Local energies for the Bose–Hubbard model on a pentagon

The bonds ⟨ij⟩ are 1–2, 1–5, 2–3, 3–4, 4–5. N bosons have H = −Σ t(bᵢ†bⱼ + bⱼ†bᵢ) + Σ U nᵢ(nᵢ − 1)/2. Enclose the lowest eigenvalue E₀ for
  (a) N = 3; t = 1; U = 1
  (b) N = 3; t = 1; U = −1

Bounds are rounded outwards (lower ones down, upper ones up). Percentages come from the rounded numbers as printed.

(a) Use the symmetric wavefunction ψ of the N positions, labelled by the sites' occupations. A hop from a site with n bosons then carries a factor n. No off-diagonal element is positive, so by Perron–Frobenius some ground state is nonnegative and has every symmetry. Up to the site permutations (1 2 3 4 5) and (1 2)(3 5), the amplitudes (with their weights) are ψ₁ on 30000 (5), ψ₂ on 21000 (30), ψ₃ on 20100 (30), ψ₄ on 11100 (30), ψ₅ on 11010 (30). The weight w counts the configurations that share an amplitude, times N!/Π nᵢ!. H is symmetric for the squared norm Σ wψ², and ⟨H⟩ = Σ wψ(Hψ)/Σ wψ². On the amplitudes, H acts as
  (Hψ)₁ = 3ψ₁ − 6ψ₂
  (Hψ)₂ = −ψ₁ − ψ₂ − ψ₃ − 2ψ₄
  (Hψ)₃ = −ψ₂ − 2ψ₄ − 2ψ₅
  (Hψ)₄ = −2ψ₂ − 2ψ₃ − 2ψ₅
  (Hψ)₅ = −2ψ₃ − 2ψ₄ − 2ψ₅
The row sums are −3, −5, −5, −6, −6, so E₀ ≥ −6 (Gershgorin).

For any positive ψ, the lowest level is a weighted average of the entry-by-entry ratios Hψ/ψ, as the overlap of ψ with that nonnegative ground state shows. So the least ratio is a lower bound (Barta), while ⟨H⟩ is an upper bound. ψ = (10, 13, 15, 17, 18) gives Hψ = (−48, −72, −83, −92, −100), with ratios of about −4.8, −5.54, −5.53, −5.41, −5.56. The least gives E₀ ≥ −50/9 ≥ −5.5556, and ⟨H⟩ = (−2400 − 28080 − 37350 − 46920 − 54000)/(500 + 5070 + 6750 + 8670 + 9720) ≤ −5.4949.

ψ = (44, 62, 73, 81, 88) gives Hψ = (−240, −341, −400, −446, −484), with ratios of about −5.45, −5.5, −5.48, −5.51, −5.5. The least gives E₀ ≥ −446/81 ≥ −5.5062, and ⟨H⟩ = (−52800 − 634260 − 876000 − 1083780 − 1277760)/(9680 + 115320 + 159870 + 196830 + 232320) ≤ −5.4964.

Hence −5.5062 ≤ E₀ ≤ −5.4964, a gap of 0.18% of the trial energy's depth below the best unsymmetrized configuration (at 0). Numerically (uncertified) E₀ ≈ −5.49650, so the lower bound has 99% of the slack.

(b) Now
  (Hψ)₁ = −3ψ₁ − 6ψ₂
  (Hψ)₂ = −ψ₁ − 3ψ₂ − ψ₃ − 2ψ₄
  (Hψ)₃ = −ψ₂ − 2ψ₃ − 2ψ₄ − 2ψ₅
  (Hψ)₄ = −2ψ₂ − 2ψ₃ − 2ψ₅
  (Hψ)₅ = −2ψ₃ − 2ψ₄ − 2ψ₅
The row sums are −9, −7, −7, −6, −6, so E₀ ≥ −9.

ψ = (6, 4, 3, 3, 3) gives Hψ = (−42, −27, −22, −20, −18), with ratios of about −7, −6.75, −7.33, −6.67, −6. The least gives E₀ ≥ −22/3 ≥ −7.3334, and ⟨H⟩ = (−1260 − 3240 − 1980 − 1800 − 1620)/(180 + 480 + 270 + 270 + 270) = −330/49 ≤ −6.7346.

ψ = (17, 11, 9, 8, 7) gives Hψ = (−117, −75, −59, −54, −48), with ratios of about −6.88, −6.82, −6.56, −6.75, −6.86. The least gives E₀ ≥ −117/17 ≥ −6.8824, and ⟨H⟩ = (−9945 − 24750 − 15930 − 12960 − 10080)/(1445 + 3630 + 2430 + 1920 + 1470) ≤ −6.7613.

ψ = (54, 34, 26, 24, 21) gives Hψ = (−366, −230, −176, −162, −142), with ratios of about −6.78, −6.76, −6.77, −6.75, −6.76. The least gives E₀ ≥ −61/9 ≥ −6.7778, and ⟨H⟩ = (−98820 − 234600 − 137280 − 116640 − 89460)/(14580 + 34680 + 20280 + 17280 + 13230) = −4512/667 ≤ −6.7646.

Hence −6.7778 ≤ E₀ ≤ −6.7646, a gap of 0.35% of the trial energy's depth below the best unsymmetrized configuration (at −3). Numerically E₀ ≈ −6.76463, so the lower bound has over 99% of the slack.